³⁰Mg in Elliott's model with spin–orbit coupling: Casimir bounds

³⁰Mg is modelled as four protons and ten neutrons in the sd shell, a finite basis of six oscillator orbitals, outside ¹⁶O. In MeV,
H = −0.05 Q·Q − 2 Σl·s,
where Q = Σ √(16π/5) r²Y₂ is Elliott's quadrupole operator within the shell (oscillator length 1), and Σl·s is the spin–orbit coupling. Bound the ground-state energy E.

Bounds are rounded outwards (lower ones down, upper ones up). Gaps come from the printed numbers.

E is at least the sum of the terms' separate minima, which group theory bounds. Q·Q = 4C − 3L(L + 1) ≤ 4C, with the SU(3) Casimir C = λ² + μ² + λμ + 3λ + 3μ. The orbital symmetry is a Young diagram of 14 boxes, with at most four columns (for the four spin–isospin states), the first two holding at least 10. Its greatest C comes from giving its rows to orbitals (n_z, n_x, n_y) in an extreme order, with λ = Σ(n_z − n_x) and μ = Σ(n_x − n_y). For [4 4 2 2 2],
4·(2,0,0) + 4·(1,1,0) + 2·(1,0,1) + 2·(0,2,0) + 2·(0,1,1) = (14, 10, 4), so (λ, μ) = (4, 6) and C = 106.
The best eight of the ten diagrams are:
diagram | quanta | (λ, μ) | C | −0.2 C
[4 4 2 2 2] | (14, 10, 4) | (4, 6) | 106 | −21.2
[4 3 3 2 2] | 4·(2,0,0) + 3·(1,1,0) + 3·(0,2,0) + 2·(1,0,1) + 2·(0,1,1) = (13, 11, 4) | (2, 7) | 94 | −18.8
[4 4 2 2 1 1] | 4·(2,0,0) + 4·(1,1,0) + 2·(1,0,1) + 2·(0,2,0) + (0,1,1) + (0,0,2) = (14, 9, 5) | (5, 4) | 88 | −17.6
[4 3 3 2 1 1] | 4·(2,0,0) + 3·(1,1,0) + 3·(1,0,1) + 2·(0,2,0) + (0,1,1) + (0,0,2) = (14, 8, 6) | (6, 2) | 76 | −15.2
[3 3 3 3 2] | 3·(2,0,0) + 3·(1,1,0) + 3·(1,0,1) + 3·(0,2,0) + 2·(0,1,1) = (12, 11, 5) | (1, 6) | 64 | −12.8
[4 3 2 2 2 1] | 4·(2,0,0) + 3·(1,1,0) + 2·(1,0,1) + 2·(0,2,0) + 2·(0,1,1) + (0,0,2) = (13, 9, 6) | (4, 3) | 58 | −11.6
[3 3 3 3 1 1] | 3·(2,0,0) + 3·(1,1,0) + 3·(1,0,1) + 3·(0,2,0) + (0,1,1) + (0,0,2) = (12, 10, 6) | (2, 4) | 46 | −9.2
[3 3 3 2 2 1] | 3·(2,0,0) + 3·(1,1,0) + 3·(0,2,0) + 2·(1,0,1) + 2·(0,1,1) + (0,0,2) = (11, 11, 6) | (0, 5) | 40 | −8

Next, l·s is 1 in d5/2, 0 in s1/2 and −3/2 in d3/2. Filling in that order with protons and with neutrons, Σl·s ≤ [4·1] + [6·1 + 2·0 + 2·(−3/2)] = 7. Together, E ≥ −21.2 − 2·7 = −35.2 MeV.

The density-matrix conditions DQG (⟨O†O⟩ ≥ 0 for O quadratic in the nucleon operators) and T1, T2 (⟨O†O + OO†⟩ ≥ 0 for cubic O), averaged over isospin with ⟨T²⟩ ≥ 12, treat the terms together. The caps Q·Q ≤ 424 and Σl·s ≤ 7 can be added to them. Gaps to the best upper bound are shares of the quadrupole energy's cap, 21.2 MeV, and the relaxations' means are uncertified.
method | bound | gap | ⟨Q·Q⟩ | ⟨Σl·s⟩ | time
separate minima | ≥ −35.20 | 40% | – | – | –
DQG | ≥ −37.23 | 49% | 656.96 | 2.19 | 80 ms
DQG, caps | ≥ −32.88 | 29% | 424.00 | 5.84 | 80 ms
DQG, T1, T2 | ≥ −30.30 | 17% | 410.25 | 4.89 | 0.7 s
DQG, T1, T2, caps | ≥ −30.30 | 17% | 410.25 | 4.89 | 0.7 s
Hartree–Fock | ≤ −23.86 | – | 272.57 | 5.12 | 0.1 s
diagonalization | ≤ −26.77 | – | 332.24 | 5.08 | 0.5 s

The DQG optimum exceeds Q·Q's cap by 232.96. Adding one cap alone raises its bound to −32.88 for Q·Q, and the other changes nothing to these digits. With T1 and T2, the caps add nothing to these digits. In the best trial state, the terms fall short of their caps by 0.05·(424 − 332.24) ≈ 4.59 MeV (Q·Q) and 2·(7 − 5.08) ≈ 3.84 MeV (Σl·s). In all, −30.30 ≤ E ≤ −26.77 MeV, with the lower bound from the row for DQG, T1 and T2, whose own certificate isn't printed. Since no other term can pass its cap, the ground state has ⟨Q·Q⟩ ≥ (26.77 − 2·7)/0.05 ≥ 255.